A pentagon in the magnetic field B = 1.2

The vertices are (0, 0), (2, 0), (7, 1), (2, 3) and (0, 3). Bound the lowest eigenvalue λ₁ of the continuum (−i∇ − A)², with curl A = B and hard walls.

Bounds, including that on |A|, are rounded outwards (lower ones down, upper ones up). Percentages come from the printed bounds.

The flux is 1.2×13.5/2π = 2.58 quanta. Take A = B(−0.8y + 1.2, 0.2x − 0.3).

corner | A/B | squared
(0, 0) | (1.2, −0.3) | 1.53
(2, 0) | (1.2, 0.1) | 1.45
(7, 1) | (0.4, 1.1) | 1.37
(2, 3) | (−1.2, 0.1) | 1.45
(0, 3) | (−1.2, −0.3) | 1.53

So |A| ≤ 1.24B, and by the triangle inequality no √λₙ moves faster than 1.24 per unit of B. If the bound so carried for level n exceeds Ritz value n − 1, Lehmann–Goerisch restores tight lower bounds below n. Each step thus spends at least one level. At B = 0, where Lehmann–Goerisch starts the chain from Liu's bound on a higher level, 1.8325 ≤ λ₁ ≤ 1.8326. Each row carries one bound to the next field, checks it against the Ritz value below it, and encloses λ₁ there.

at the old B | new B | carried bound | Ritz | λ₁
λ₁₄ ≥ 18.28 | 0.07 | (√18.28 − 0.0868)² ≥ 17.54 | λ₁₃ ≤ 17.24 | 1.833 to 1.834
λ₁₃ ≥ 17.09 | 0.28 | (√17.09 − 0.2604)² ≥ 15.00 | λ₁₂ ≤ 14.86 | 1.846 to 1.847
λ₁₂ ≥ 14.79 | 0.32 | (√14.79 − 0.0496)² ≥ 14.41 | λ₁₁ ≤ 14.35 | 1.850 to 1.851
λ₁₁ ≥ 14.19 | 0.39 | (√14.19 − 0.0868)² ≥ 13.54 | λ₁₀ ≤ 13.46 | 1.858 to 1.859
λ₁₀ ≥ 13.33 | 0.58 | (√13.33 − 0.2356)² ≥ 11.66 | λ₉ ≤ 11.63 | 1.890 to 1.891
λ₉ ≥ 11.54 | 0.62 | (√11.54 − 0.0496)² ≥ 11.20 | λ₈ ≤ 11.17 | 1.898 to 1.899
λ₈ ≥ 11.09 | 0.75 | (√11.09 − 0.1612)² ≥ 10.04 | λ₇ ≤ 9.965 | 1.928 to 1.929
λ₇ ≥ 9.941 | 0.91 | (√9.941 − 0.1984)² ≥ 8.729 | λ₆ ≤ 8.622 | 1.973 to 1.974
λ₆ ≥ 8.616 | 1.13 | (√8.616 − 0.2728)² ≥ 7.088 | λ₅ ≤ 7.003 | 2.048 to 2.049
λ₅ ≥ 6.992 | 1.2 | (√6.992 − 0.0868)² ≥ 6.540 | λ₄ ≤ 6.414 | 2.07526 to 2.07531

After 10 steps with 576 quintic functions (1.2 s), 2.07526 ≤ λ₁ ≤ 2.07531, a width of 0.021% of the magnetic shift, which is about 2.07531 − 1.8325 = 0.24281. Also 3.361 ≤ λ₂ ≤ 3.362 and 4.913 ≤ λ₃ ≤ 4.914. The Landau bound λ₁ ≥ B reaches 58% of λ₁, and the diamagnetic bound, which is the field-free 1.8325, reaches 88%. Uncertified, the field-free state has the position covariance C ≈ [0.587, −0.028; −0.028, 0.261], so its shift B² det C/tr C ≈ 0.259 in the best linear gauge is 1.07 times the true one.